A sum of squares for the transverse-field Ising model on a tree of five sites

Each site has a spin ½ with Pauli matrices X, Y, Z, and a string is a product of these. Enclose the lowest eigenvalue E₀ of
  (a) H = −Z₁Z₂ − Z₂Z₃ − Z₂Z₄ − Z₄Z₅ − 5X₁ − 2X₂ − 5X₃ − 5X₄ − 2X₅
  (b) H = Z₁Z₂ + Z₂Z₃ + 3Z₂Z₄ + 4Z₄Z₅ − 2X₁ − 2X₂ − 2X₃ − 4X₄ − 2X₅

Bounds are rounded outwards (lower ones down, upper ones up). Unless stated otherwise, percentages come from the rounded numbers as printed.

(a) Giving each term its own lowest eigenvalue, E₀ ≥ −23. The aim is to write the energy as a constant plus squares A†A, whose means cannot be negative. H is unchanged by the site permutation (1 3). Average the ground state over the group that this generates, and write ≃ between operators that then have equal means. Then H ≃ −2Z₁Z₂ − Z₂Z₄ − Z₄Z₅ − 10X₁ − 2X₂ − 5X₄ − 2X₅. In A†A, two strings with real coefficients leave a cross term only if they commute, and a relative factor i reverses that. Take
  A₁ = 1 − 5Z₂Z₄ + 5iZ₂Y₄ + Z₂Z₅
    A₁†A₁ = 52 − 10Z₂Z₄ + 2Z₂Z₅ − 50X₄ − 10Z₄Z₅
  A₂ = 4 − 4X₂ − Z₂Z₅
    A₂² = 33 − 32X₂ − 8Z₂Z₅
  A₃ = 5 − Z₂Z₃ − 5X₃
    A₃² = 51 − 10Z₂Z₃ − 50X₃ ≃ 51 − 10Z₁Z₂ − 50X₁
Let W = 4A₁†A₁ + A₂² + 8A₃², and compare it with the energy term by term:
operator | coefficient in W | in 40H
Z₁Z₂ | 8·(−10) = −80 | −80
Z₂Z₄ | 4·(−10) = −40 | −40
Z₄Z₅ | 4·(−10) = −40 | −40
X₁ | 8·(−50) = −400 | −400
X₂ | −32 | −80
X₄ | 4·(−50) = −200 | −200
X₅ | 0 | −80
Z₂Z₅ | 4·2 − 8 = 0 | 0
1 | 4·52 + 33 + 8·51 = 649 | 0
So 40H ≃ W − 649 − 48X₂ − 80X₅. As ⟨W⟩ ≥ 0 and no string's mean exceeds 1 in size, E₀ ≥ (−649 − 48 − 80)/40 = −19.425.

For an upper bound, take these blocks side by side (unnormalized, with Z = 1 on ↑):
  7|↑↑↑⟩ + 6|↑↑↓⟩ + 5|↑↓↑⟩ + 6|↑↓↓⟩ + 6|↓↑↑⟩ + 5|↓↑↓⟩ + 6|↓↓↑⟩ + 7|↓↓↓⟩ on sites 1, 2 and 3, with ⟨X₁⟩ = ⟨X₃⟩ = 72/73, ⟨X₂⟩ = 71/73, ⟨Z₂⟩ = 0, ⟨Z₁Z₂⟩ = ⟨Z₂Z₃⟩ = 12/73
  6|↑↑⟩ + 5|↑↓⟩ + 5|↓↑⟩ + 6|↓↓⟩ on sites 4 and 5, with ⟨X₄⟩ = ⟨X₅⟩ = 60/61, ⟨Z₄⟩ = 0, ⟨Z₄Z₅⟩ = 11/61
A term's mean is the product of its parts' means in the blocks. This gives ⟨H⟩ = −12/73 − 12/73 − 11/61 − 5·(72/73) − 2·(71/73) − 5·(72/73) − 5·(60/61) − 2·(60/61) ≤ −19.2025.

Hence −19.425 ≤ E₀ ≤ −19.2025, a gap of 1.2% of the trial energy's depth below the spectrum's mean (at 0). Numerically (uncertified) E₀ ≈ −19.2869, so the lower bound has 62% of the slack. Of the unrounded lower bound's slack in the ground state, in shares rounded to add up, the squares in turn hold 16%, 29%, 12%, and the leftover terms 43%.

(b) Term by term, E₀ ≥ −21. Average as before. Then H ≃ 2Z₁Z₂ + 3Z₂Z₄ + 4Z₄Z₅ − 4X₁ − 2X₂ − 4X₄ − 2X₅. Take
  A₁ = 2 − 3X₄ + 2iZ₂Y₄ + iZ₄Y₅
    A₁†A₁ = 18 − 12X₄ + 12Z₂Z₄ − 6Y₄Y₅
  A₂ = 6 + Z₁Z₂ + Z₂Z₄ − 4X₁ − 2X₂
    A₂² = 58 + 12Z₁Z₂ + 12Z₂Z₄ − 48X₁ − 24X₂ + 2Z₁Z₄ − 8X₁Z₂Z₄ + 16X₁X₂
  A₃ = 2Z₂Z₄ + 4X₁ − 4X₂ + 2iY₂Z₃ + Z₁Z₄
    A₃†A₃ = 41 + 16X₁Z₂Z₄ + 8X₂Z₃Z₄ + 4Z₁Z₂ − 32X₁X₂ + 16Z₂Z₃ − 8Z₁X₂Z₄ ≃ 41 + 16X₁Z₂Z₄ + 20Z₁Z₂ − 32X₁X₂
  A₄ = 2Z₄ + 2Z₅ − iY₄ − iY₅
    A₄†A₄ = 10 + 8Z₄Z₅ − 4X₄ − 4X₅ + 2Y₄Y₅
Let W = 4A₁†A₁ + 2A₂² + A₃†A₃ + 12A₄†A₄:
operator | in W | in 24H
Z₁Z₂ | 2·12 + 20 = 44 | 48
Z₂Z₄ | 4·12 + 2·12 = 72 | 72
Z₄Z₅ | 12·8 = 96 | 96
X₁ | 2·(−48) = −96 | −96
X₂ | 2·(−24) = −48 | −48
X₄ | 4·(−12) + 12·(−4) = −96 | −96
X₅ | 12·(−4) = −48 | −48
Y₄Y₅ | 4·(−6) + 12·2 = 0 | 0
Z₁Z₄ | 2·2 = 4 | 0
X₁Z₂Z₄ | 2·(−8) + 16 = 0 | 0
X₁X₂ | 2·16 − 32 = 0 | 0
1 | 4·18 + 2·58 + 41 + 12·10 = 349 | 0
So 24H ≃ W − 349 + 4Z₁Z₂ − 4Z₁Z₄. Thus E₀ ≥ (−349 − 4 − 4)/24 = −119/8 = −14.875.

For an upper bound, start from the state with X₁ = X₂ = X₃ = X₄ = X₅ = 1. With c = cos θ and s = sin θ, U = exp(iθG/2) has U†PU = cP + i·sPG if P anticommutes with G. Apply U in turn for
  G = Y₄Z₅, c₁ = 4/5, s₁ = −3/5
  G = Y₂Z₄, c₂ = 15/17, s₂ = −8/17
  G = Z₂Y₃, c₃ = 24/25, s₃ = −7/25
  G = Y₁Z₂, c₄ = 24/25, s₄ = −7/25
Only products of the fixed strings have nonzero means in the starting state, so ⟨Z₁Z₂⟩ = s₄ = −7/25, ⟨Z₂Z₃⟩ = s₃ = −7/25, ⟨Z₂Z₄⟩ = s₂ = −8/17, ⟨Z₄Z₅⟩ = s₁ = −3/5, ⟨X₁⟩ = c₄ = 24/25, ⟨X₂⟩ = c₂c₃c₄ = 1728/2125, ⟨X₃⟩ = c₃ = 24/25, ⟨X₄⟩ = c₁c₂ = 12/17, ⟨X₅⟩ = c₁ = 4/5. This gives ⟨H⟩ = −7/25 − 7/25 + 3·(−8/17) + 4·(−3/5) − 2·(24/25) − 2·(1728/2125) − 2·(24/25) − 4·(12/17) − 2·(4/5) ≤ −14.2616.

Hence −14.875 ≤ E₀ ≤ −14.2616, a gap of 4.3% of the trial energy's depth below the spectrum's mean (at 0). Numerically E₀ ≈ −14.4138, so the lower bound has 75% of the slack. The squares hold 8%, 16%, 19%, 3%, and the leftover terms 54%.